A particle in a polyiamond of 15 triangles

·· ·· ·· ▲A ·· ··
▲B ▼C ▲D ▼E ▲F ▼G
▼H ▲I ▼J ▲K ▼L ▲M
·· ·· ·· ▼N ·· ▼O

These equilateral triangles of side 1 are joined along their common edges. Bound the lowest eigenvalue λ₁ of the continuum −∇² with hard walls. Where is the particle?

Bounds are rounded outwards (lower ones down, upper ones up), and the tabulated levels μ are rounded down. Gaps come from the printed bounds.

The area is 15√3/4, so Faber–Krahn gives λ₁ ≥ 2.797. Along the three lattice directions, chord lengths ℓ are at most (3, 3, 3) in D, E, F, J, K and L; (3, 3, 2) in C and I; (3, 2, 2) in B and H. Each chord costs at least π²/ℓ², |∇ψ|² is 2/3 of the three squared derivatives' sum, and no triangle, listed or not, has a smaller Σ1/ℓ² than the first, so λ₁ ≥ (2π²/3)(1/9 + 1/9 + 1/9) ≥ 2.193.

Crouzeix–Raviart functions are linear on each triangle and match only at edge midpoints. Their lowest level μ obeys μu = 16u − 4s, where s sums u over the other edges of an edge's two triangles. By Collatz–Wielandt, the largest s/u for any positive u on the 16 inner edges bounds μ from below:

edge | u | s | s/u ≤
AE | 48 | 81 + 77 = 158 | 3.292
BC | 22 | 14 + 57 = 71 | 3.228
BH | 14 | 22 + 22 = 44 | 3.143
CD | 57 | 22 + 81 + 85 = 188 | 3.299
DE | 81 | 48 + 57 + 85 + 77 = 267 | 3.297
DJ | 85 | 57 + 81 + 58 + 83 = 279 | 3.283
EF | 77 | 48 + 81 + 47 + 78 = 254 | 3.299
FG | 47 | 77 + 78 = 155 | 3.298
FL | 78 | 77 + 47 + 80 + 53 = 257 | 3.295
HI | 22 | 14 + 58 = 72 | 3.273
IJ | 58 | 85 + 22 + 83 = 190 | 3.276
JK | 83 | 85 + 58 + 80 + 50 = 273 | 3.290
KL | 80 | 78 + 83 + 50 + 53 = 264 | 3.300
KN | 50 | 83 + 80 = 163 | 3.260
LM | 53 | 78 + 80 + 17 = 175 | 3.302
MO | 17 | 53 | 3.118

So μ ≥ 16 − 4×175/53 = 148/53, from LM. Liu's bound 1/λ₁ ≤ 1/μ + (0.1893h)² allows for what such functions miss on triangles of side h. With h = 1 it gives λ₁ ≥ 2.538. From above, take a continuous piecewise linear ψ with these values on the lattice with h = 1/2, where dots lie on the wall:

                 ·
               ·   ·
     ·   ·   ·   6   ·   ·   ·
   ·   7  12  15  13   5   ·
 ·   6  14  19  19  12   ·
   ·   7  12  15  13   6   ·
     ·   ·   ·   6   ·   1   ·
               ·   ·   ·   ·
                 ·       ·

With Σψ² = 2406 and Σψψ′ = 5492 over neighbouring pairs, λ₁ ≤ 32(7218 − 5492)/(7218 + 5492) ≤ 4.346. On finer meshes, the same two methods give:

h | edges | μ | lower | upper | gap/upper | time
1/2 | 77 | 3.4778 | 3.372 | 4.341 | 22% | 9 ms
1/4 | 334 | 3.6964 | 3.666 | 3.976 | 7.8% | 10 ms
1/8 | 1388 | 3.772 | 3.764 | 3.868 | 2.7% | 30 ms
1/16 | 5656 | 3.7996 | 3.797 | 3.834 | 0.97% | 0.2 s (also bounding λ₂ to λ₅)

Given λ₂ ≥ 7.51 from the last mesh, Lehmann–Goerisch with 1917 quartic functions narrows this to 3.81535 ≤ λ₁ ≤ 3.81549.

From the largest down, the probabilities in the best trial state, and in brackets those of the Crouzeix–Raviart eigenvector at h = 1 (both uncertified), are J 19.6% (15.1%), D 19.5% (14.9%), K 12.4% (13.8%), E 12.0% (13.2%), L 11.0% (13.6%), F 10.4% (12.7%), I 4.1% (3.3%), C 4.1% (3.2%), H 2.2% (0.5%), B 2.2% (0.5%), M 0.8% (2.7%), N 0.6% (2.2%) and the other three together 1.1% (4.3%).